A Delsarte–Yudin test of the 3-element subsets of 6 objects as a ground state of 1/(r² + 2) on S⁴

N = 20 classical particles lie on the unit sphere in ℝ⁵, and r is the chord between two. The energy E sums 1/(r² + 2) over all 190 pairs, and E₀ is its minimum. The candidate is the vectors in ℝ⁶ with 3 entries 3 and 3 entries −3, normalized, in the hyperplane of zero sum.

Bounds are rounded outwards (lower ones down, upper ones up). Unlike other decimals, differences from a bound (also as percentages) use its printed value.

Each has squared length 54. Moving j of the positive entries, in C(3, j) C(3, j) ways, lowers the dot product by 36j, so the inner product of the unit vectors is 1 − (2/3)j.

With t = x·y = 1 − r²/2, a pair has f(t) = 1/(4 − 2t). The zonal polynomials of S⁴ are P₁ = t, P₂ = (5t² − 1)/4, P₃ = (7t³ − 3t)/4, P₄ = (21t⁴ − 14t² + 1)/8, … Decimals are calculated from unrounded values, and then rounded.
t | partners n | f | P₂ | P₃ | P₄
−1 | 1 | 1/6 | 1 | −1 | 1
−1/3 | 9 | 3/14 | −1/9 | 5/27 | −1/27
1/3 | 9 | 3/10 | −1/9 | −5/27 | −1/27
So E/N = ½ Σ n f = 1007/420. The candidate's structure factors S_k = 1 + Σ n P_k are S₁ = 0, S₂ = 0, S₃ = 0, S₄ = 4/3, so it's a 3-design. Any configuration's S_k are sums of squares, and for h = Σ c_k P_k,
2E/N = 20c₀ − h(1) + Σ n (f − h) + Σ_(k≥1) c_k S_k.
A bound needs h ≤ f and c₁, c₂, … ≥ 0.

Interpolating f at its own −1, −1/3, −1/3, 1/3, 1/3 gives Newton coefficients 1/6, 1/14, 3/98, 9/490, 27/2450, and h = 33907/128625 + (477/3430) P₁ + (348/6125) P₂ + (162/8575) P₃ + (36/8575) P₄. It proves E₀/N ≥ 2.39482, and misses the candidate by (c₄S₄)/2 ≈ 0.00280.

In an ideal 3-design, the 19 partners would have Σt = −1, Σt² = 3, Σt³ = −1. Gauss quadrature puts them at the roots of 7t² + 2t − 1, that is at −0.5469, 0.2612, with weights 7.38, 11.62. Let h touch f nearby. The divided differences of f at −1/2, −1/2, 1/4, 1/4 are
order 0: 1/5, 1/5, 2/7, 2/7
order 1: 2/25, 4/35, 8/49
order 2: 8/175, 16/245
order 3: 32/1225
Newton's products expand as
t + 1/2 = 1/2 + P₁
(t + 1/2)² = 9/20 + P₁ + (4/5) P₂
(t + 1/2)²(t − 1/4) = 7/80 + (3/7) P₁ + (3/5) P₂ + (4/7) P₃
So h = 46/175 + (1174/8575) P₁ + (64/1225) P₂ + (128/8575) P₃. The slack f − h = (32/1225)(t + 1/2)²(t − 1/4)²/(2 − t) is nonnegative on [−1, 1). Hence E₀/N ≥ (20c₀ − h(1))/2 = (20 × 46/175 − 572/1225)/2, and
2.39510 ≤ E₀/N ≤ 2.39762.

These bounds differ by 0.00252, which is 2.3% of the 0.111 saved over random positions. Of the slack, 67.6% comes from t = −1, 18.9% from t = −1/3 and 13.5% from t = 1/3. The candidate is not a ground state: numerical descent reaches a verified E/N ≤ 2.39588, which is below the candidate's E/N by 0.00174, or 69% of the gap. So 2.39510 ≤ E₀/N ≤ 2.39588.

Lower degrees give 2.314 (degree 1, contacts at −0.053) and 2.377 (degree 2, contacts at −1, 0.111).